Second-order bounds on the quadrupole moment Θ_xx of the methaniminium ion

The methaniminium ion, H₂CNH₂⁺, has the twofold axis z pointing from C to N, and its two ends twisted by τ from the planar (yz) form. It has C–H = 1.10 Å, C–N = 1.28 Å, N–H′ = 1.03 Å, ∠HCN = 120°, ∠H′NC = 122° and τ = 0°. Ĥ is the Coulomb Hamiltonian of 8 electrons (8 more are frozen) in 9 orbitals: 1b₂² 5a₁² 2b₂² 1b₁² of Hartree–Fock (RHF) in cc-pVDZ, and the lowest 5 of the 6 virtual combinations closest to the STO-3G space. Its rounded integrals define a finite-basis problem, not the continuum one. Energies are in Eh, with totals counted from E(RHF) = −94.394 Eh. The Fock levels are 1b₂ −1.022 (48% on N), 5a₁ −0.963 (41% on C), 2b₂ −0.832, 1b₁ −0.777 (72% on N), 2b₁ −0.057 (72% on C), 3b₂ 0.239 (40% on H′), 6a₁ 0.246 (61% on H′), 7a₁ 0.310 (57% on H) and 4b₂ 0.506. Percentages are uncertified weights of orbitals on sets of like atoms and, below, of vectors in excitations i → a of the RHF determinant (only the largest are listed).

ψ is the lowest of 1408 ¹A₁ states (in C₂v), and A is the quadrupole moment Θ_xx, ½Σq(3x² − r²) over all charges q, about the centre of nuclear charge (in ea₀²). Operators are projected on these states. Enclose ⟨A⟩ in ψ with a width quadratic in the error of the trial states φ: configuration interaction truncated by excitation rank. A sharp floor under the second level may be used. Bounds are rounded outwards. Widths are taken from the printed bounds; other table entries, intermediate steps and diagnostics use unrounded values.

As exceptions, shares of the width and ratios quoted in the text come from the printed numbers. The bound s on the sine of φ's angle to ψ is rounded up.

The one-electron matrix of A has the rounded eigenvalues −0.68, 0.16, 0.86, 1.1, 1.55, 3.58, 4.42, 4.54, 5.02, and the nuclei and frozen electrons add −17.33. Filling the unrounded ones from either end with 4 pairs gives A₋ = −14.5 ≤ A ≤ A₊ = 17.8. The second ¹A₁ level (85% 1b₁ → 2b₁), rounded down, is β = 0.380. A verified Cholesky factorization of Ĥ − β plus a rank-one term proves that only ψ lies below it (this step needs the whole matrix, and is not timed below). Let E and a be the means in φ, r = (Ĥ − E)φ, σ = ‖r‖ and f = (A − a)φ. By Temple and Eckart, the sine of φ's angle to ψ is at most s = σ/√(σ² + (β − E)²).

For x ⊥ φ, subtracting [Ĥ, |x⟩⟨φ| − |φ⟩⟨x|] from A leaves ⟨A⟩ unchanged since ψ is an eigenstate (the hypervirial theorem). In φ, the mean becomes a′ = a − 2⟨r, x⟩ and the spread ρ = ‖f − Kx‖, where K is Ĥ − E projected off φ. Splitting ψ along and across φ then puts ⟨A⟩ between a′ ∓ 2sρ + s²(A∓ − a′ ∓ 2σ‖x‖), and solving Kx ≈ f removes the term linear in s.

CISDTQ5 has E = −0.0637 and σ = 0.008102, so s = 0.008102/√(0.008102² + 0.4437²) ≈ 0.0183. It has a = −4.6115, ‖f‖ = 3.582 and ⟨r, f⟩ = 6.34×10⁻⁶. On f, K has mean 1.0594 and root mean square 1.0652, so the best multiple is x = (1.0594/1.0652²) f = 0.934 f, with ρ = 3.582×√(1 − (1.0594/1.0652)²) ≈ 0.37. With x minimizing ρ among m vectors f, Kf, …:
m | ms | ρ | ‖x‖ | a′ | 2sρ | lower | upper
0 | – | 3.58 | 0 | −4.6115 | 0.131 | −4.75 | −4.47
1 | 8 | 0.372 | 3.35 | −4.6115 | 0.0136 | −4.629 | −4.590
2 | 18 | 0.146 | 3.40 | −4.6112 | 0.00535 | −4.620 | −4.598
4 | 31 | 0.0489 | 3.42 | −4.6115 | 0.00179 | −4.617 | −4.602
8 | 47 | 0.00765 | 3.42 | −4.6114 | 0.000279 | −4.616 | −4.603
16 | 71 | 9.85×10⁻⁵ | 3.42 | −4.6114 | 3.60×10⁻⁶ | −4.615 | −4.603

At m = 8 the bounds are −4.6114 − 0.000279 − 0.000333×(9.89 + 0.055) and −4.6114 + 0.000279 + 0.000333×(22.41 + 0.055). The two terms in ρ are then 4.3% of the width, against 94% at m = 0. The last x is 37% 2b₂ → 4b₂, 34% 1b₂ → 3b₂ and 14% 5a₁ → 7a₁, and its largest contributions to a′ − a are 9.6×10⁻⁶ (1b₂² 2b₂² 1b₁² → 2b₁² 3b₂ 7a₁² 4b₂), 9.3×10⁻⁶ (1b₂² 5a₁ 2b₂ 1b₁² → 2b₁² 3b₂² 7a₁ 4b₂) and 8.9×10⁻⁶ (1b₂² 2b₂² 1b₁² → 2b₁² 3b₂² 4b₂²).

Diagonalization gives −4.611401, from which these errors are counted. Each row uses the first m within 15% of its best width, and the last column divides its width by 0.130, the distance from RHF's −4.741 to the uncertified true −4.611 (A₋ or A₊ marks a bound no better than that):
φ | dimension | σ | s | error of a | of the last a′ | width at m = 0 | m used | lower | upper | relative width
RHF | 1 | 0.312 | 0.635 | −0.13 | −0.088 | 24 | 2 | −11 | 6 | 130
CISD | 73 | 0.0792 | 0.177 | −0.018 | −0.0030 | 3.7 | 4 | −5.0 | −3.8 | 9.2
CISDT | 289 | 0.0721 | 0.161 | −0.0093 | −0.0025 | 3.3 | 4 | −4.91 | −3.99 | 7.1
CISDTQ | 737 | 0.0107 | 0.0242 | −0.00046 | −3.3×10⁻⁵ | 0.38 | 8 | −4.618 | −4.597 | 0.16
CISDTQ5 | 1144 | 0.00810 | 0.0183 | −0.00013 | −1.9×10⁻⁵ | 0.28 | 8 | −4.616 | −4.603 | 0.10
CISDTQ56 | 1357 | 0.000674 | 0.00152 | −2.4×10⁻⁶ | −9.5×10⁻⁸ | 0.023 | 16 | −4.611424 | −4.611349 | 0.00058

From CISD to CISDTQ56, s falls 120-fold, the plain width 160-fold and the corrected one 16000-fold. The RHF value, −4.7406627, is first excluded by CISDTQ, and CISDTQ56 proves that correlation in this space raises ⟨A⟩ by 0.129238 to 0.129314 ea₀². ⟨A⟩ is negative, as CISD is the first to prove. Of the uncertified shift, 0.130, changes of occupation (chiefly 1b₂ −0.016, 2b₂ −0.019, 1b₁ −0.053, 2b₁ +0.053 and 3b₂ +0.015) supply 0.089. The other 0.041 is off-diagonal, A_pq times the density matrix, with its largest terms from 2b₂–4b₂ (2×1.85×0.0101 ≈ 0.037), 1b₁–2b₁ (2×0.189×(−0.0642) ≈ −0.024) and 5a₁–7a₁ (2×1.09×0.00749 ≈ 0.016).